The best order of 5 unequal line charges on a ring

5 classical particles move on a circle of radius 1: 3 of kind A (charge q = 1), 1 of kind B (charge q = 2) and 1 of kind C (charge q = 6). A pair at chord distance r adds −qq′ ln r. Find the order in the ground state, and enclose its energy E₀.

Bounds, including the cost of other orders, are rounded outwards (lower ones down, upper ones up), and the closest rival's energy down and its slack up. Percentages come from the printed bounds.

Clusters first. Each pair is best off diametrically opposite, which gives AA 3 × (−0.6931), AB 3 × (−1.3863), AC 3 × (−4.1589), BC 1 × (−8.3178). So E₀ ≥ −27.04. The sum of a triple's three such pair energies has the minimum (certified as below) AAA −1.648 (×1), AAB −2.807 (×3), AAC −7.903 (×3), ABC −11.994 (×3). Each pair lies in 3 triples, and dividing the total by 3 gives E₀ ≥ −23.26. The 5 clusters of 4, divided by 3, give −20.71.

In a fixed cyclic order a pair's angle θ stays between 0 and 2π, and with r = 2 sin(θ/2) its energy has a second derivative of at least (1/4)qq′. Under shifts δ with Σqδ = 0, the pairs' Taylor terms ½ × (1/4)qq′(δ − δ′)² add up to (11/8)Σqδ², as Σq = 11. So trial angles with net torques G (per radian) bound their whole order by E ≥ E_trial − Σ (2/11)G²/q. Take AABAC at 0, 40, 95, 150, 255 degrees. For each later particle, a row gives the distance, the pair energy and the torque on that particle, each calculated from the angles.
A₁ | 0.684, 0.37974, 1.374 | 1.475, −0.77671, 0.916 | 1.932, −0.65848, 0.134 | 1.587, −2.76996, −2.302
A₂ | 0.923, 0.15917, 1.921 | 1.638, −0.49366, 0.35 | 1.907, −3.87455, −0.946
B₃ | 0.923, 0.15917, 1.921 | 1.97, −8.13406, 1.058
A₄ | 1.587, −2.76996, 2.302
particle | G | slack
A₁ | −0.122 | 0.0027
A₂ | 0.049 | 0.00044
B₃ | −0.142 | 0.0018
A₄ | 0.103 | 0.0019
C₅ | 0.112 | 0.00038
The rows' pair energies sum to −3.82541 − 4.20904 − 7.97489 − 2.76996. The minimum for AABAC is therefore in [−18.7866, −18.7793].

trial for AABAC | lower | upper | gap/(Σ_pairs qq′)
equal spacing | −20.5 | −16.8 | 9.5%
equilibrium rounded to 5° | −18.7866 | −18.7793 | 0.019%
equilibrium rounded to 1° | −18.7829 | −18.7817 | 0.0031%
equilibrium rounded to 0.1° | −18.7825713 | −18.7825627 | 2.2×10⁻⁵%
Here Σ_pairs qq′ = 39. Measured from the final upper bound, the cluster bounds leave 21%, 11% and 4.9%.

The closest rival, AAABC, taken at 0, 40, 80, 135, 255, has the torques −0.082, 0.03, −0.082, −0.213, 0.347, so it can't go below its energy less its slack, −18.7266 − 0.0104 = −18.737. Certifying all 2 orders (up to rotation and reflection) at their equilibria, in interval arithmetic, took under 0.01 s.
rank | order | spacings, each to the nearest degree | E, at least
1 | AABAC | 41, 54, 57, 104, 103 | −18.7825683
2 | AAABC | 40, 39, 55, 123, 103 | −18.7338
The first equilibrium's energy is at most −18.7825682. So −18.7825683 ≤ E₀ ≤ −18.7825682, and the ground state is AABAC. Any inequivalent order costs at least 0.048 more, about 0.12% of Σ_pairs qq′.